Frustrated O(8) quantum rotors on the pyrochlore lattice

Each site of the infinite pyrochlore lattice (corner-sharing tetrahedra) has a unit vector n with 8 components, whose squared angular momentum L² has levels l(l + 6). A site has 6 neighbours.
H = ½ Σ L_i² + 4 Σ_⟨ij⟩ n_i·n_j.
Bound the ground-state energy per site, e.

Bounds are rounded outwards (lower ones down, upper ones up). Gaps come from the printed bounds.

Write the coupling as −12n·γn, where the matrix γ has −1/6 on bonds. Since (Σ n)² ≥ 0 on each tetrahedron, −1 ≤ γ ≤ 1/3, and dropping L² gives e ≥ −4. Next give each bond the share |γ_ij| of its ends' kinetic energy. Its ground state is rotation invariant, and there it is |γ_ij| times the pendulum L² − 24 cos θ, with cos θ = −n_i·n_j, which is tridiagonal on the zonal harmonics C_l, since cos θ C_l = ((l + 6)C_(l+1) + l C_(l−1))/(2l + 6). Its off-diagonal entries are negative, so putting any positive numbers in place of the C_l bounds it by the least ratio of a row's value to its C_l. Successive ratios C_l/C_(l−1) = 0.316, 0.241, 0.189, 0.154, 0.163, 1, 1, … give at least −7.584. The shares add up to ½ per site, so e ≥ −3.792.

Completing a square gives L_i² ≥ div F_i − F_i² for any tangent field F_i. For a matrix B = b(γ), let F_i be the part of (Bn)_i tangent to the sphere, and s = n_i·(Bn)_i. Then L_i² ≥ 7(B_ii − s) + s² − (Bn)_i², and s² − 7s ≥ −49/4. What is left of H is a quadratic form in unit vectors, which its extreme eigenvalue bounds, so
e ≥ (7/2) tr b − 49/8 − ½ max(b² + 24γ),
with the trace taken per site and the maximum over −1 ≤ γ ≤ 1/3. Closed walks give tr γ² = 6/6² = 1/6, tr γ³ = −12/6³ = −1/18, tr γ⁴ = 78/6⁴, tr γ⁵ = −300/6⁵ and tr γ⁶ = 1512/6⁶, while tr γ = 0.
b = 3.87 − 2.54γ has tr b = 3.87 and b² + 24γ = 14.9769 + 4.3404γ + 6.4516γ² ≤ 17.141, so e ≥ −1.151.
b = 3.97 − 3.08γ − 0.83γ² has tr b ≈ 3.83167 and b² + 24γ = 15.7609 − 0.4552γ + 2.8962γ² + 5.1128γ³ + 0.6889γ⁴ ≤ 16.129, so e ≥ −0.779.
b = 3.99 − 3.06γ − 1.13γ² − 0.4γ³ has tr b ≈ 3.82389 and b² + 24γ = 15.9201 − 0.4188γ + 0.3462γ² + 3.7236γ³ + 3.7249γ⁴ + 0.904γ⁵ + 0.16γ⁶ ≤ 16.007, so e ≥ −0.745.
The spherical model's b = √(15.84 − 24γ) has tr b ≥ 3.8044 by Gauss quadrature, so e ≥ −0.730.

From above, independent rotors with |ψ|² = exp(κ cos θ), about axes that sum to zero on each tetrahedron, have ⟨cos θ⟩ = m(κ) = I₄(κ)/I₃(κ) and energy (7/8)κm − 4m². No κ that was tried goes below 0. Let |ψ|² be the distribution of the directions of Gaussian vectors, each component with covariance R = (8 + 10 − 24γ)^(−1/2). Their correlation ρ ≤ −0.093588 across bonds gives ⟨n_i·n_j⟩ = (1225π/4096)ρ ₂F₁(½, ½; 5; ρ²) ≤ −0.087970. The kinetic energy is ⅛ of the Fisher information under rotations, which forgetting the lengths can't raise. So it is at most 7(R_ii (R⁻¹)_ii − 1) ≤ 0.46455, and e ≤ 0.46455 − 12 × 0.087970 ≤ −0.591.

The table collects the lower bounds, by the degree of b. Gaps to −0.591 are relative to the best trial state's |e|, 0.591.
method | e ≥ | gap | seconds
single bonds | −3.792 | 542% | –
degree 1 | −1.151 | 95% | 0.005
degree 2 | −0.779 | 32% | 0.01
degree 3 | −0.745 | 26% | 0.02
degree 5 | −0.730 | 24% | 0.02
degree 8 | −0.730 | 24% | 0.08
square root | −0.730 | 24% | 0.1
So −0.730 ≤ e ≤ −0.591. Second-order perturbation theory gives −(3 × 16)/56 ≈ −0.857, below the proved floor.

With N components, the coupling scaled as N(N − 1), and the better lower bound's gap relative to the size of the upper bound:
N | factor | e ≥ (bonds) | e ≥ (square root) | e ≤ | state | gap
2 | 1/28 | −0.1471 | −0.0382 | −0.0153 | Gaussian | 150%
3 | 3/28 | −0.428 | −0.095 | −0.052 | Gaussian | 83%
5 | 5/14 | −1.380 | −0.279 | −0.197 | Gaussian | 42%
9 | 9/7 | −4.860 | −0.927 | −0.769 | Gaussian | 21%
16 | 30/7 | −15.984 | −2.969 | −2.676 | Gaussian | 11%
32 | 124/7 | −65.64 | −11.98 | −11.36 | Gaussian | 5.5%